Closed-form bounds for a hexagonal prism in the Hubbard model

The 12 sites have one orbital each, and the 18 bonds are 1–2–3–4–5–6, 7–8–9–10–11–12, 1–6, 1–7, 2–8, 3–9, 4–10, 5–11, 6–12 and 7–12. The Hamiltonian is H = −t Σ hᵢⱼ + U Σ nᵢ↑nᵢ↓, where hᵢⱼ = Σσ (c†ᵢσ cⱼσ + h.c.) hops along a bond. Here t = 1 and U = 2.4, so energies are in units of t.

We bracket E₀, the lowest energy of this finite lattice model with 12 electrons, from the bond graph and its spectrum. Working figures are rounded, while bounds come from interval arithmetic.

Bounds are rounded outwards (lower ones down, upper ones up), and working figures to the nearest. Gaps and percentages come from the printed bounds.

The graph is bipartite, with the six sites 1, 3, 5, 8, 10 and 12 on one sublattice and six on the other, so by Lieb's theorem the ground state has spin 0. Its adjacency matrix A has four zero eigenvalues, and the others are ±x, where y = x² solves y⁴ − 18y³ + 105y² − 232y + 144 = 0. So x = 3, 2 (twice) and 1. Dropping the repulsion gives E₀ ≥ −2Σx ≥ −16.000.

Langer and Mattis's bound splits H − 7.2 by spin, into two copies of Tσ + 0.6Σsᵢ(nᵢσ − ½), where Tσ is one spin's hopping and sᵢ = 2nᵢ,−σ − 1 = ±1 is conserved. With s the diagonal matrix of those signs, each is at least −½tr√(A² + 0.36 − 0.6(As + sA)). Changing sign on one sublattice reverses only the last term, so by concavity it can be dropped:
E₀ ≥ 7.2 − tr√(A² + 0.36) ≈ 7.2 − 2(3.0594 + 2×2.0881 + 1.1662) − 4×0.6 = −12.0036, and the certified bound is E₀ ≥ −12.004.

Counting closed walks avoids the eigenvalues. From tr A² = 36, Jensen's inequality gives E₀ ≥ 7.2 − 12√(3 + 0.36) ≥ −14.797. The graph has 18 bonds, 36 two-bond paths, 72 three-bond paths, 12 three-armed stars, six 4-cycles, 24 tailed 4-cycles and eight 6-cycles, so tr A⁴ = 2×18 + 4×36 + 8×6 = 228 and tr A⁶ = 2×18 + 12×36 + 6×72 + 12×12 + 48×6 + 12×24 + 12×8 = 1716. The Gauss rule with these moments of y = x² has nodes at the roots of 5y² − 43y + 34, 0.881 and 7.719, with weights 8.281 and 3.719. It can only overestimate √(y + 0.36), whose fourth derivative is negative, so E₀ ≥ −12.596, which recovers 79% of the 2.793 that Jensen lost.

For upper bounds, let the two spins fill the negative levels of −A with opposite staggered potentials ±Δ. At Δ = 0.7, with ω = √(x² + Δ²), each eigenvalue ±x contributes −x²/ω to the hopping energy and Δ/ω to the total staggered moment.

x | eigenvalues | ω | x²/ω | Δ/ω
3.0000 | 2 | 3.0806 | 2.9215 | 0.2272
2.0000 | 4 | 2.1190 | 1.8877 | 0.3303
1.0000 | 2 | 1.2207 | 0.8192 | 0.5734
0.0000 | 4 | 0.7000 | 0.0000 | 1.0000

The hopping energy is −15.0322, and the moment per site is m = 0.57687. Each site's double occupancy is (1 − mᵢ²)/4, and uneven moments only lower the total, so this spin-density wave's repulsion is at most 7.2(1 − m²) ≈ 4.8040, and E₀ ≤ −10.228.

A product of singlets puts the two-electron ground state on 1–7, 2–8, 3–9, 4–10, 5–11 and 6–12 (1.2 − √5.44 = −1.1324 each). The other 12 bonds average to zero, so E₀ ≤ −6.794.

With the spin-density wave, −12.004 ≤ E₀ ≤ −10.228, a gap of 17% of that state's binding energy from separate sites. The ground state is also a trial state at any other U′, with energy E₀ + (U′ − 2.4)D, where D = Σ⟨nᵢ↑nᵢ↓⟩. Langer and Mattis's bound is −16.000 at U′ = 0 and −6.997 at U′ = 8, so (−6.997 + 10.228)/5.6 ≤ D ≤ (−10.228 + 16.000)/2.4. The mean double occupancy D/12 therefore lies between 0.048 and 0.201.